Weighted clusters for the spin-3/2 Heisenberg model on a 1/2-depleted body-centred cubic lattice, J = (1, −0.8)

Spins 3/2 sit on an infinite body-centred cubic lattice with 1/2 of its sites removed. Its 3D cell has four sites (A1, A2, B1, B2), and B2(0,1,0) is B2 shifted by (0,1,0) cells. Each cell's six bonds form two symmetry classes:
class 1, J₁ = 1: A1–B1, A1–B2(0,1,0), A2–B1(−1,0,−1), A2–B2 (making chains)
class 2, J₂ = −0.8: A1–A2, A1–A2(0,0,1) (making chains)
H = Σ J Sᵢ·Sⱼ counts each bond once, with ħ = 1. Bound the ground-state energy per site, e.

Bounds are rounded outwards (lower ones down, upper ones up), and a tiny safety margin can shift even round values. Gaps and percentages come from the printed numbers.

Let c₁, c₂ be the means of ⟨S·S⟩ over each class. Then e = c₁ − 0.4 c₂. Adding angular momenta shows −c₂ ≥ −9/4 on a bond and 2c₁ ≥ −6 on a two-arm star (A1, B1, B2(0,1,0)). Multiplying by 0.4 and 0.5 and summing gives e ≥ −3.9000.

Any state bounds e from above. These repeat a unit along the given cell vectors, perhaps with commuting or disjoint gates on top, so that interval arithmetic can evaluate them on the infinite lattice.
optimized unit | repeated by | e ≤
four unentangled spins | (1,0,0) (0,1,0) (0,0,1) | −3.15 + 10⁻⁶
four spins with 6 commuting gates exp(−iθSᶻSᶻ), one a bond, in local axes | (1,0,0) (0,1,0) (0,0,1) | −3.4393
one 8-site cluster | (1,0,0) (1,−2,1) (0,0,1) | −3.4314
one 8-site cluster joined by one 2-site gate | (1,0,0) (1,−2,1) (0,0,1) | −3.4745

For Anderson's cluster bound, spread one cell's total couplings, 4 for c₁ and −1.6 for c₂, over the matching terms in a cluster, to make an operator W. Averaged over its symmetry copies, ⟨W⟩ = 4e in the ground state, so e ≥ λ/4 for its lowest eigenvalue λ. The weights can be tuned, and other terms added with weights that cancel over equivalent places, since neither changes that average. These are five of 36 clusters tried with tuned weights, each the best trade-off of bound and simplicity in its size range, except IV, picked as a weaker contrast:
I, a class-1 bond with two of its four neighbours: A1, B1, A2(0,0,1), A2(1,0,1)
II, a class-1 bond with three of its four neighbours: A1, B1, B2(0,1,0), A2, A2(1,0,1)
III, a class-2 bond with four of its six neighbours: A1, A2, B2, B2(0,1,0), B1, B1(−1,0,−1)
IV, a class-2 bond with four of its six neighbours: A1, A2, B1, B1(−1,0,−1), A1(0,0,−1), A2(0,0,1)
V, a class-2 bond with four of its six neighbours and two further sites: A1, A2, B2, B2(0,1,0), B1, B1(−1,0,−1), A1(−1,0,−1), A2(1,0,1)

The table has certified lower bounds on e, with the number of free weights in brackets. The gap is from a row's best bound to the best trial state's energy, relative to that energy's magnitude, 3.4745.
cluster | sites | bonds by class | equal weights | tuned weights | added pair terms | added four-site terms | gap | seconds
I | 4 | 2+1 | −3.8046 | −3.7946 (1) | −3.7946 (2) | none free | 9.2% | 0.1
II | 5 | 3+1 | −3.7918 | −3.7453 (2) | −3.7453 (4) | none free | 7.8% | 0.1
III | 6 | 4+1 | −3.6760 | −3.6760 (1) | −3.6760 (2) | none free | 5.8% | 0.2
IV | 6 | 2+3 | −4.1278 | −4.1093 (1) | −4.1093 (2) | none free | 18% | 0.3
V | 8 | 6+1 | −3.7495 | −3.6664 (2) | −3.6664 (4) | not run | 5.5% | 21
On V, tuned weights close 30% of the gap from −3.7495 and added pair terms none. The 5 sites of II beat the 6 of IV by 0.364.

Number the sites of III from 1 to 6. Equal weights put 1 for c₁ on 1–4, 1–5, 2–3, 2–6; −1.6 for c₂ on 1–2. For total Sᶻ = 1, 2, 3, 4, 5, W's lowest levels are −14.7038, −14.7038, −14.7038, −12.5599, −9.9232, and no other sector goes below the least of them. Interval Cholesky factorization proves W ≥ −14.7039, so e ≥ −3.6760.

The best lower bound is the table's entry for V with tuned weights, whose certificate isn't printed. So −3.6664 ≤ e ≤ −3.4745, which is 0.3245 to 0.5164 below the unentangled state's −3.15. Quantum Monte Carlo on 864 sites at temperature 1/20 gives an uncertified −3.5035 ± 0.0006, 85% of the way from the lower bound to the upper.
uncertified mean | optimum of cluster V | best trial state | difference × coefficient in e
c₁ | −2.8436 | −2.6964 | 0.1472
c₂ | 2.0569 | 1.9453 | 0.0446
The last column adds up to 0.1918, which differs from cluster V's gap of 0.1919 owing to rounding.

Retuning cluster III, without added terms, at other values of J₂ gives these bounds, beside its uncertified means:
J₂ | e ≥ | c₁ | c₂
−1.4 | −4.3061 | −2.80 | 2.15
−1.2 | −4.0927 | −2.82 | 2.12
−1 | −3.8822 | −2.84 | 2.09
−0.6 | −3.4764 | −2.89 | 1.95
−0.4 | −3.2880 | −2.93 | 1.80
0 | −3.0001 | −3.00 | −0.45
Used as a trial state at another J₂, the original ground state has energy e + (0.5 c₂)(J₂ + 0.8), which can't be below that row's bound. Since e ≤ −3.4745, J₂ = 0 gives c₂ ≥ (−3.0001 + 3.4745)/0.4 ≥ 1.186.